Replacing the long-range repulsion in 1H-1,2,4-triazole by a short-range lower bound

The molecule is C₂H₃N₃, with the SMILES c1nc[nH]n1. Its five heavy atoms, numbered in that order, have one π orbital each, and the five bonds are 1–2–3–4–5 and 1–5. The Hamiltonian is H = −t Σ hᵢⱼ + Σ εᵢnᵢ + U Σ nᵢ↑nᵢ↓ + Σ Vᵢⱼ(nᵢ − zᵢ)(nⱼ − zⱼ), where hᵢⱼ = Σσ (c†ᵢσ cⱼσ + h.c.) hops along a bond. Here t = 2.4 eV and U = 11.13 eV. The site energy εᵢ is −2 eV on nitrogens 2 and 5, −10 eV on nitrogen 4, and 0 elsewhere. The core charge zᵢ is 2 on atom 4, and 1 elsewhere. The geometry is idealized as flat, with bonds of 1.4 Å and regular rings. The last sum has each pair of atoms once. At r Å apart, Vᵢⱼ is the Mataga–Nishimoto form U/(1 + Ur/14.4) rounded to 0.01 eV, which at the shortest distances gives 5.35 eV at 1.40 Å and 4.05 eV at 2.265 Å.

E₀ is the lowest energy of this finite Pariser–Parr–Pople model with six π electrons. How much of the repulsion can a short-range model keep, while staying below it as an operator?

Bounds are rounded outwards (lower ones down, upper ones up), and the uniform repulsion W is rounded down. Errors come from the printed numbers, and those marked ≤ are rounded up.

Up to one-body terms the repulsion is ½Σᵢⱼ Vᵢⱼnᵢnⱼ, with Vᵢᵢ = U. Its rows are:
atom 1: 11.13, 5.35, 4.05, 4.05, 5.35
atom 2: 5.35, 11.13, 5.35, 4.05, 4.05
atom 3: 4.05, 5.35, 11.13, 5.35, 4.05
atom 4: 4.05, 4.05, 5.35, 11.13, 5.35
atom 5: 5.35, 4.05, 4.05, 5.35, 11.13

Put xᵢ = nᵢ − ρᵢ, with ρ = (0.95, 1.24, 0.98, 1.56, 1.27) rounded from the density of H's numerical ground state and adjusted so that Σxᵢ = 0; all eigenvalues below are on such neutral vectors. If V − W is positive semidefinite on them, dropping ½x·(V − W)x can only lower the energy. This is Onsager's argument, and it leaves the repulsion W and a one-body potential. The simpler model's ground state, tried in the full H, also gives an upper bound. A uniform on-site W can be as large as V's least eigenvalue, 4.977 eV. With W = 4.97 eV, the dropped term's mean in H's numerical ground state is spread over V's eigenvectors as follows.

eigenvalue v | ⟨x²⟩ along it | ½(v − 4.97)⟨x²⟩
4.977 (2 modes together) | 1.1349 | 0.004
7.883 (2 modes together) | 0.5348 | 0.779

A small semidefinite program then chooses a W that is positive semidefinite on neutral vectors and makes that mean nearly least, and V − W ⪰ 0 is checked exactly after rounding. An on-site W tuned in the same way gave about the same mean as the uniform one, and is left out. The table has each entry where W isn't 0.

atom or pair | V | W up to one bond
1 | 11.13 | 7.08
2 | 11.13 | 7.08
3 | 11.13 | 7.08
4 | 11.13 | 7.08
5 | 11.13 | 7.08
1–2 | 5.35 | 1.30
1–5 | 5.35 | 1.30
2–3 | 5.35 | 1.30
3–4 | 5.35 | 1.30
4–5 | 5.35 | 1.30

Each interacting model's energy is certified by Cholesky factorization in every spin sector, in about 0.04 s. The best determinant found gives −21.5555 eV, which is 0.9460 eV above the last row's upper bound. Errors are measured from that bound, as shares of this correlation energy.

W | largest eigenvalue of V − W | dropped term's mean in H's state | Σ⟨nᵢ↑nᵢ↓⟩ in the simpler model | E₀ ≥ | E₀ ≤ | lower bound's error
none (Hartree) | 7.88 | 4.932 | 1.82 | −28.4706 | −21.2449 | 631%
uniform on-site | 2.91 | 0.783 | 1.59 | −23.3420 | −22.4369 | 89%
up to one bond | 0.00 | 0.000 | 1.56 | −22.5016 | −22.5015 | ≤0.02%
all of V | 0.00 | 0.000 | 1.56 | −22.5016 | −22.5015 | –

Cutting V off in the fluctuations x, while keeping the one-body potential, isn't safe. Taking U alone or U and the bonds' Vᵢⱼ as W leaves least eigenvalues of −6.15 and −6.55 eV in V − W, and gives energies of about −18.849 and −22.503 eV, the first of which is above E₀.